Temple's inequality by Wick ordering in two dimensions

(a) A particle in two dimensions has H = −∇² + V with V = x⁴/2 + y⁴ + xy²/10 + x² + y² (ħ²/2m = 1). E₀ is its lowest energy. Enclose E₀ from the mean and variance of H in a Gaussian.
(b) As in (a), with V = x⁴ + y⁴ + xy²/10 + x² + y².
(c) As in (a), with V = 2x⁴ + y⁴ + xy²/10 + x² + y².

Bounds are rounded outwards (lower ones down, upper ones up), and energy variances are rounded up. Gaps and percentages come from the rounded numbers as printed.

(a) The ground state is unchanged by every reversal of coordinates that keeps V; let E₁ be the next such level. With V₀ = 9x²/4 + 9y²/4,
  V − V₀ = (1/2)(x² − y²/20 − 5/4)² + (799/800)(y² − 565/799)² + (1/20)(xy + y)² + y²/20 − 4093/3196
V₀'s first such excited state is the one that grows as x times its Gaussian, at 3/2 + 3/2 + 3 = 6, so E₁ ≥ 6 − 4093/3196 > 47/10 = ρ. If E₁ ≥ ρ, then (H − E₀)(H − ρ) ≥ 0, so a state of mean energy η < ρ and variance σ² gives Temple's bounds η − σ²/(ρ − η) ≤ E₀ ≤ η.

If a Gaussian φ² gives x the variance α, the Wick powers :x²: = x² − α, :x³: = x³ − 3αx and :x⁴: = x⁴ − 6αx² + 3α² are orthogonal, with ⟨(:xⁿ:)²⟩ = n!αⁿ. Mixed powers are their products. In them, the constant term of Hφ/φ is η and the rest gives σ².

Take φ = e^(−x² − y²), with variances (1/4, 1/4). Then
  Hφ/φ = x⁴/2 + y⁴ + xy²/10 − 3x² − 3y² + 4
    = (1/2):x⁴: + :y⁴: + (1/10):xy²: − (9/4):x²: − (3/2):y²: + (1/40):x: + 89/32
  σ² = (1/2)²(3/32) + (3/32) + (1/10)²(1/32) + (9/4)²(1/8) + (3/2)²(1/8) + (1/40)²(1/4) ≤ 1.04
with 61% of that from :x²:. So η = 89/32 and E₀ ≥ 89/32 − 1.04/(47/10 − 89/32) > 2.239.

Take φ = e^(−3x²/4 − 7y²/8), with variances (1/3, 2/7). Then
  Hφ/φ = x⁴/2 + y⁴ + xy²/10 − 5x²/4 − 33y²/16 + 13/4
    = (1/2):x⁴: + :y⁴: + (1/10):xy²: − (1/4):x²: − (39/112):y²: + (1/35):x: + 1041/392
  σ² = (1/2)²(8/27) + (384/2401) + (1/10)²(8/147) + (1/4)²(2/9) + (39/112)²(8/49) + (1/35)²(1/3) ≤ 0.269
with 59% of that from :y⁴:. So η = 1041/392 and E₀ ≥ 1041/392 − 0.269/(47/10 − 1041/392) > 2.524.

So 2.524 ≤ E₀ ≤ 2.656, a gap of 5.0% of the zero-point energy. Numerically (uncertified) E₀ ≈ 2.6340. On the same scale the lower bounds 2.239 and 2.524 miss it by 15% and 4.2%, and the upper bounds 2.782 and 2.656 by 5.6% and 0.84%.

(b) With V₀ = 9x²/4 + 9y²/4,
  V − V₀ = (x² − 3/4)² + (y² + x/20 − 5/8)² + (99/400)(x + 25/198)² − 379/396
V₀'s first such excited state is the one that grows as x times its Gaussian, at 3/2 + 3/2 + 3 = 6, so E₁ ≥ 6 − 379/396 > 5 = ρ.

Take φ = e^(−x² − y²), with variances (1/4, 1/4). Then
  Hφ/φ = x⁴ + y⁴ + xy²/10 − 3x² − 3y² + 4
    = :x⁴: + :y⁴: + (1/10):xy²: − (3/2):x²: − (3/2):y²: + (1/40):x: + 23/8
  σ² = (3/32) + (3/32) + (1/10)²(1/32) + (3/2)²(1/8) + (3/2)²(1/8) + (1/40)²(1/4) ≤ 0.751
with 37% of that from :x²:. So η = 23/8 and E₀ ≥ 23/8 − 0.751/(5 − 23/8) = 42867/17000 > 2.521.

Take φ = e^(−5x²/6 − 5y²/6), with variances (3/10, 3/10). Then
  Hφ/φ = x⁴ + y⁴ + xy²/10 − 16x²/9 − 16y²/9 + 10/3
    = :x⁴: + :y⁴: + (1/10):xy²: + (1/45):x²: + (1/45):y²: + (3/100):x: + 421/150
  σ² = (243/1250) + (243/1250) + (1/10)²(27/500) + (1/45)²(9/50) + (1/45)²(9/50) + (3/100)²(3/10) ≤ 0.39
with 50% of that from :x⁴:. So η = 421/150 and E₀ ≥ 421/150 − 0.39/(5 − 421/150) = 64867/24675 > 2.628.

So 2.628 ≤ E₀ ≤ 2.807, a gap of 6.4% of the zero-point energy. Numerically (uncertified) E₀ ≈ 2.7846. On the same scale the lower bounds 2.521 and 2.628 miss it by 9.5% and 5.6%, and the upper bounds 2.875 and 2.807 by 3.2% and 0.80%.

(c) With V₀ = 4x² + y²,
  V − V₀ = 2(x² − 13/16)² + (y² + x/20)² + 99x²/400 − 169/128
V₀'s first such excited state is the one that grows as x times its Gaussian, at 2 + 1 + 4 = 7, so E₁ ≥ 7 − 169/128 > 28/5 = ρ.

Take φ = e^(−x² − y²), with variances (1/4, 1/4). Then
  Hφ/φ = 2x⁴ + y⁴ + xy²/10 − 3x² − 3y² + 4
    = 2:x⁴: + :y⁴: + (1/10):xy²: − (3/2):y²: + (1/40):x: + 49/16
  σ² = 2²(3/32) + (3/32) + (1/10)²(1/32) + (3/2)²(1/8) + (1/40)²(1/4) ≤ 0.751
with 50% of that from :x⁴:. So η = 49/16 and E₀ ≥ 49/16 − 0.751/(28/5 − 49/16) > 2.766.

Take φ = e^(−x² − 7y²/8), with variances (1/4, 2/7). Then
  Hφ/φ = 2x⁴ + y⁴ + xy²/10 − 3x² − 33y²/16 + 15/4
    = 2:x⁴: + :y⁴: + (1/10):xy²: − (39/112):y²: + (1/35):x: + 297/98
  σ² = 2²(3/32) + (384/2401) + (1/10)²(2/49) + (39/112)²(8/49) + (1/35)²(1/4) ≤ 0.556
with 67% of that from :x⁴:. So η = 297/98 and E₀ ≥ 297/98 − 0.556/(28/5 − 297/98) > 2.814.

So 2.814 ≤ E₀ ≤ 3.031, a gap of 7.2% of the zero-point energy. Numerically (uncertified) E₀ ≈ 2.9998. On the same scale the lower bounds 2.766 and 2.814 miss it by 7.8% and 6.2%, and the upper bounds 3.063 and 3.031 by 2.1% and 1.0%.